Barta bounds for the 1sσ level of NeLi¹²⁺ at R = 0.3

An electron in ℝ³ has H = −½Δ − 10/r_A − 3/r_B in atomic units, with A and B fixed 0.3 apart. With ξ = (r_A+r_B)/0.3 and η = (r_B−r_A)/0.3, 1sσ is f(ξ)g(η), where f has no node and g has no node. We enclose its energy E without any integral.

Bounds are rounded outwards (lower ones down, upper ones up). Gaps come from the printed bounds.

The atomic ψ = exp(−10r_A) has Hψ/ψ = −50 − 3/r_B, which has no floor. With both cusps, exp(−10r_A − 3r_B) has Hψ/ψ = −109/2 − 30cos θ, where AB subtends θ at the electron, so −169/2 ≤ E ≤ −49/2.

For E = −(200/9)p², 2r_Ar_B(H−E) acts on fg as the sum of
X = −(ξ²−1)∂² − 2ξ∂ + p²(ξ²−1) − 3.9ξ and Y = −(1−η²)∂² + 2η∂ + p²(1−η²) − 2.1η.
X's lowest eigenvalue α and Y's lowest β grow with p and cancel at 1sσ, so α + β ≥ 0 at some p proves E ≥ −(200/9)p². By Barta's inequality they lie within the ranges of Xf/f and Yg/g for positive trial functions.

From below, take p = 1.652, t = (ξ−1)/(ξ+1) in [0,1), and f = (ξ+1)^(0.181) e^(−1.652ξ)h(t). Then Xf/f has the term (3.304×1.181 − 3.9)ξ ≥ 0.002024, and the rest is −0.7790 − 0.0328t − [t(1−t)²h″ + (1 − 8.246t + 0.638t²)h′]/h. Put h = exp(∫v dt) with v = 0.004. That makes the rest
−0.7830 + 0.0002t − 0.0025t² − (2×10⁻⁵)t³,
whose turning and end values are −0.7830 at t = 0, −0.7830 at 0.04 and −0.7854 at 1. Adding the ξ term's 0.002024, α ≥ −0.784.
Put g = exp(∫v dη) with v = 1.208 + 0.394η − 0.158η². Then Yg/g = 2.7291 − 2.1η − 2.7291η² − (1−η²)(1.8533 + 0.6359η − 0.2265η² − 0.1245η³ + 0.0250η⁴) + 2η(1.208 + 0.394η − 0.158η²)
= 0.8758 − 0.3199η + 0.1387η² + 0.4444η³ − 0.2515η⁴ − 0.1245η⁵ + 0.0250η⁶,
whose turning and end values are 0.7880 at η = −1, 1.0041 at −0.53, 0.7868 at 0.51, 0.7999 at 0.85 and 0.7880 at 1. So β ≥ 0.786, α + β ≥ 0.002, and E ≥ −(200/9)(1.652)² ≥ −60.65. Here and below, coefficients are shown rounded, but each step and value uses the exact ones.

From above, take p = 1.642, and f = (ξ+1)^(0.187) e^(−1.642ξ)h(t). Then Xf/f has the term (3.284×1.187 − 3.9)ξ ≤ −0.001892, and the rest is −0.8011 − 0.0350t − [t(1−t)²h″ + (1 − 8.194t + 0.626t²)h′]/h. Put h = exp(∫v dt) with v = 0.004. That makes the rest
−0.8051 − 0.0022t − 0.0025t² − (2×10⁻⁵)t³,
which runs from −0.8051 at t = 0 to −0.8098 at 1. Adding the ξ term's −0.001892, α ≤ −0.807.
Put g = exp(∫v dη) with v = 1.286 + 0.241η − 0.08η². Then Yg/g = 2.6962 − 2.1η − 2.6962η² − (1−η²)(1.8948 + 0.4599η − 0.1477η² − 0.0386η³ + 0.0064η⁴) + 2η(1.286 + 0.241η − 0.08η²)
= 0.8014 + 0.0121η − 0.1717η² + 0.3384η³ − 0.1541η⁴ − 0.0386η⁵ + 0.0064η⁶,
whose turning and end values are 0.1700 at η = −1, 0.8016 at 0.04, 0.7959 at 0.45, 0.8005 at 0.82 and 0.7940 at 1. So β ≤ 0.802, α + β ≤ −0.005, and E ≤ −(200/9)(1.642)² ≤ −59.91.

At p = 1.652, α's floor −0.784 becomes −0.810 without the coefficient 0.004. At p = 1.652, β's floor 0.786 becomes −1.63 without the coefficient 1.208, 0.00 without the coefficient 0.394 and 0.47 without the coefficient −0.158. Without (ξ+1)^(0.181), Xf/f would fall like −0.596ξ and give no bound.

Tuning p and the polynomials in the two exponents, of the listed degrees in t and η, gives these bounds on E. It starts from a fit to the finite-difference results below. The slack is how far the floors lie under α and β at the true p.
degrees | lower | upper | gap/(−E) | slack under α, β | time
0, 0 | −186 | −31 | 258% | 0.03, 3 | 5 ms
0, 1 | −84.6 | −58.9 | 43% | 0.03, 0.8 | 40 ms
1, 2 | −62.4 | −59.7 | 4.5% | 0.0003, 0.1 | 80 ms
1, 3 | −60.54 | −60.03 | 0.85% | 0.0003, 0.02 | 80 ms
2, 4 | −60.208 | −60.139 | 0.11% | 4×10⁻⁶, 0.002 | 90 ms
3, 6 | −60.1758 | −60.1687 | 0.012% | <10⁻⁶, 0.0002 | 0.1 s
4, 8 | −60.17259 | −60.17243 | 0.00027% | <10⁻⁶, 5×10⁻⁶ | 0.1 s

Finite differences, uncertified, give E ≈ −60.1725 and α = −β ≈ −0.7982. At degree 3, the best Yg/g touches its floor at −1.00 (weight 0.04), 0.51 (weight 0.61) and 1.00 (weight 0.35), the weights being the Lagrange multipliers of the search for the highest floor. As a distribution these have ⟨η⟩ = 0.62 and ⟨η²⟩ = 0.55, against the true 0.63 and 0.53.